Replacing the long-range repulsion in a 12-dot piece of the square lattice by a short-range lower bound

The dots, with one orbital each, lie on a square grid:

 1   2   3
 4   5   6   7   8
 9  10      11  12

The 15 nearest-neighbour bonds are 1–2–3, 4–5–6–7–8, 9–10, 11–12, 1–4, 2–5, 3–6, 4–9, 5–10, 7–11 and 8–12. The Hamiltonian is H = −t Σ hᵢⱼ + U Σ nᵢ↑nᵢ↓ + Σ Vᵢⱼnᵢnⱼ, where hᵢⱼ = Σσ (c†ᵢσ cⱼσ + h.c.) hops along a bond. Here t = 1 and U = 6, so energies are in units of t. The last sum has each pair of dots once. At r spacings apart, Vᵢⱼ is 3/r rounded to 0.01.

E₀ is the lowest energy of this finite extended Hubbard model with three electrons. How much of the repulsion can a short-range model keep, while staying below it as an operator?

Bounds are rounded outwards (lower ones down, upper ones up), and the uniform repulsion W is rounded down. Errors come from the printed numbers.

Up to one-body terms the repulsion is ½Σᵢⱼ Vᵢⱼnᵢnⱼ, with Vᵢᵢ = U. Some of its rows are:
dot 1: 6.00, 3.00, 1.50, 3.00, 2.12, 1.34, 0.95, 0.73, 1.50, 1.34, 0.83, 0.67
dot 2: 3.00, 6.00, 3.00, 2.12, 3.00, 2.12, 1.34, 0.95, 1.34, 1.50, 1.06, 0.83
dot 3: 1.50, 3.00, 6.00, 1.34, 2.12, 3.00, 2.12, 1.34, 1.06, 1.34, 1.34, 1.06
dot 4: 3.00, 2.12, 1.34, 6.00, 3.00, 1.50, 1.00, 0.75, 3.00, 2.12, 0.95, 0.73
dot 5: 2.12, 3.00, 2.12, 3.00, 6.00, 3.00, 1.50, 1.00, 2.12, 3.00, 1.34, 0.95
dot 6: 1.34, 2.12, 3.00, 1.50, 3.00, 6.00, 3.00, 1.50, 1.34, 2.12, 2.12, 1.34

Put xᵢ = nᵢ − ρᵢ, with ρ = (0.25, 0.31, 0.17, 0.33, 0.3, 0.15, 0.17, 0.3, 0.28, 0.2, 0.19, 0.35) rounded from the density of H's numerical ground state, so that Σxᵢ = 0; all eigenvalues below are on such neutral vectors. If V − W is positive semidefinite on them, dropping ½x·(V − W)x can only lower the energy. This is Onsager's argument, and it leaves the repulsion W and a one-body potential. The simpler model's ground state, tried in the full H, also gives an upper bound. A uniform on-site W can be as large as V's least eigenvalue, 1.688, whose charge pattern is (0.28, −0.40, 0.23, −0.40, 0.55, −0.33, 0.15, −0.08, 0.22, −0.23, 0.003, 0.02). With W = 1.68, the dropped term's mean in H's numerical ground state is spread over V's eigenvectors as follows.

eigenvalue v | ⟨x²⟩ along it | ½(v − 1.68)⟨x²⟩
1.688 | 0.2710 | 0.001
2.011 | 0.2331 | 0.039
2.352 | 0.2364 | 0.079
2.658 | 0.2475 | 0.121
3.085 | 0.2595 | 0.182
3.563 | 0.2423 | 0.228
3.840 | 0.2267 | 0.245
3.958 | 0.2324 | 0.265
5.880 | 0.1625 | 0.341
7.043 | 0.1273 | 0.341
10.955 | 0.0271 | 0.126

A small semidefinite program then chooses, for each of three ranges, a W that is positive semidefinite on neutral vectors and makes that mean nearly least, and V − W ⪰ 0 is checked exactly after rounding. The longest-ranged W is not shown. The table has each entry where some W isn't 0.

dot or pair | V | W on-site | W up to one bond
1 | 6.00 | 3.06 | 4.14
2 | 6.00 | 0.78 | 3.72
3 | 6.00 | 2.98 | 3.09
4 | 6.00 | 0.68 | 2.77
5 | 6.00 | 1.67 | 3.07
6 | 6.00 | 1.33 | 2.35
7 | 6.00 | 1.52 | 3.19
8 | 6.00 | 2.21 | 3.82
9 | 6.00 | 3.00 | 4.26
10 | 6.00 | 1.61 | 3.88
11 | 6.00 | 2.12 | 3.41
12 | 6.00 | 2.32 | 3.84
1–2 | 3.00 | 0 | 1.22
1–4 | 3.00 | 0 | 0.82
2–3 | 3.00 | 0 | 0.96
2–5 | 3.00 | 0 | 0.70
3–6 | 3.00 | 0 | 0.28
4–5 | 3.00 | 0 | 0.21
4–9 | 3.00 | 0 | 0.79
5–6 | 3.00 | 0 | 0.58
5–10 | 3.00 | 0 | 0.70
6–7 | 3.00 | 0 | 0.77
7–8 | 3.00 | 0 | 0.71
7–11 | 3.00 | 0 | 0.73
8–12 | 3.00 | 0 | 0.90
9–10 | 3.00 | 0 | 1.28
11–12 | 3.00 | 0 | 0.85

Each interacting model's energy is certified by Cholesky factorization in every spin sector, in about 0.06 s. The best determinant found gives −2.526, which is 0.279 above the last row's upper bound. Errors are measured from that bound, as shares of this correlation energy.

W | largest eigenvalue of V − W | dropped term's mean in H's state | Σ⟨nᵢ↑nᵢ↓⟩ in the simpler model | E₀ ≥ | E₀ ≤ | lower bound's error
none (Hartree) | 10.96 | 3.872 | 0.21 | −7.236 | −1.361 | 1588%
uniform on-site | 9.28 | 1.968 | 0.11 | −5.045 | −2.025 | 803%
on-site | 9.07 | 1.706 | 0.11 | −4.790 | −2.178 | 711%
up to one bond | 5.76 | 0.481 | 0.05 | −3.351 | −2.693 | 196%
up to two bonds | 3.97 | 0.171 | 0.04 | −2.988 | −2.785 | 66%
all of V | 0.00 | 0.000 | 0.04 | −2.806 | −2.805 | –

Cutting V off in the fluctuations x, while keeping the one-body potential, isn't safe. Taking U alone or U and the bonds' Vᵢⱼ as W leaves least eigenvalues of −4.31 and −3.65 in V − W, and gives energies of about 0.014 and −2.103, both above E₀.